Counting the levels of ClC²²⁺ under −200/9 at R = 0.6

An electron in ℝ³ has H = −½Δ − 17/r_A − 6/r_B in atomic units, with A and B fixed 0.6 apart. How many states, not counting spin, lie below E = −200/9?

Intervals for energies are rounded outwards (lower ends down, upper ends up). The percentage comes from the printed numbers.

The united atom, of charge 23, has n < 69/20 there, or 1 + 4 + 9 = 14 states. The classical phase space holds 11.7. None of this is a proof.

With ξ = (r_A+r_B)/0.6, η = (r_B−r_A)/0.6 and axial angular momentum ±m, 2r_Ar_B(H + 200/9) splits into
X = −∂(ξ²−1)∂ + m²/(ξ²−1) + 4(ξ²−1) − 13.8ξ and Y = −∂(1−η²)∂ + m²/(1−η²) + 4(1−η²) − 6.6η.
Its positive prefactor keeps the number of negative directions, so each pair of eigenvalues with αᵢ + βⱼ < 0 is one level under −200/9, whose united-atom name has l = j+m and n = i+l+1. On Laguerre and Legendre series X and Y are diagonal plus squares. Dropping all squares gives αᵢ ≥ 4(2i+m+1) − m²/4 − 22.2525 and βⱼ ≥ l(l+1) − 6.6. Keeping the squares among the first N and L coefficients raises these floors, and setting the other coefficients to zero gives ceilings. That brackets the number of levels at each m:
N | L | m=0 | m=1 | m=2 | m≥3 | states | time
0 | 0 | 0–13 | 0–8 | 0–3 | 0–1 | 0–37 | 1 ms
2 | 3 | 5–10 | 2–4 | 1 | 0 | 11–20 | 5 ms
3 | 5 | 5–6 | 3 | 1 | 0 | 13–14 | 5 ms
4 | 7 | 5 | 3 | 1 | 0 | 13 | 6 ms

Here are the eigenvalues, each certified to a unit in its last place, and the last β with which each α has a negative sum. All of them grow with m, so the first empty m ends the list.
m = 0: α = −13.3, −7.0, 2.7, …; β = −2.0, 5.4, 8.9, 14.4, …. −13.3 pairs up to 8.9 (1sσ to 3dσ); −7.0 pairs up to 5.4 (2sσ, 3pσ).
m = 1: α = −11.61, −3.04, 8.06, …; β = 2.79, 8.91, 14.53, …. −11.61 pairs up to 8.91 (2pπ, 3dπ); −3.04 pairs up to 2.79 (3pπ).
m = 2: α = −9.5, 0.8, …; β = 8.2, 14.8, …. −9.5 pairs up to 8.2 (3dδ).
m = 3: α = −7.1, …; β = 14.9, …. No sum is negative.
That makes exactly 5 + 2×(3 + 1) = 13 states.

Compared with the united atom, 3sσ has risen above −200/9. The last level in is 3pπ, in [−22.56, −22.55], and the first out is 3sσ, in [−21.42, −21.41]. Phase space was 10% too low.

At R = 1.2, X's last terms become 16(ξ²−1) − 27.6ξ, and Y's 16(1−η²) − 13.2η.
m = 0: α = −22.5, −9.0, 8.5, …; β = −4.6, 10.7, 17.5, 21.8, 29.2, …. −22.5 pairs up to 21.8 (1sσ to 4fσ); −9.0 pairs up to −4.6 (2sσ).
m = 1: α = −16.96, −1.14, …; β = 4.13, 17.04, …. −16.96 pairs up to 4.13 (2pπ).
m = 2: α = −11.1, …; β = 13.0, …. No sum is negative.
That makes exactly 5 + 2×(1) = 7 states. From R = 0.6, the list gains 4fσ but loses 3dδ, 3dπ, 3pπ and 3pσ.

At R = 2.4, X's last terms become 64(ξ²−1) − 55.2ξ, and Y's 64(1−η²) − 26.4η.
m = 0: α = −41.9, −12.6, 20.8, …; β = −9.8, 21.5, 39.5, 48.1, …. −41.9 pairs up to 39.5 (1sσ to 3dσ); −12.6 pairs up to −9.8 (2sσ).
m = 1: α = −28.3, 3.1, …; β = 6.9, 36.1, …. −28.3 pairs up to 6.9 (2pπ).
m = 2: α = −14.6, …; β = 23.6, …. No sum is negative.
That makes exactly 4 + 2×(1) = 6 states. From R = 0.6, the list loses 3dδ, 3dπ, 3pπ and 3pσ.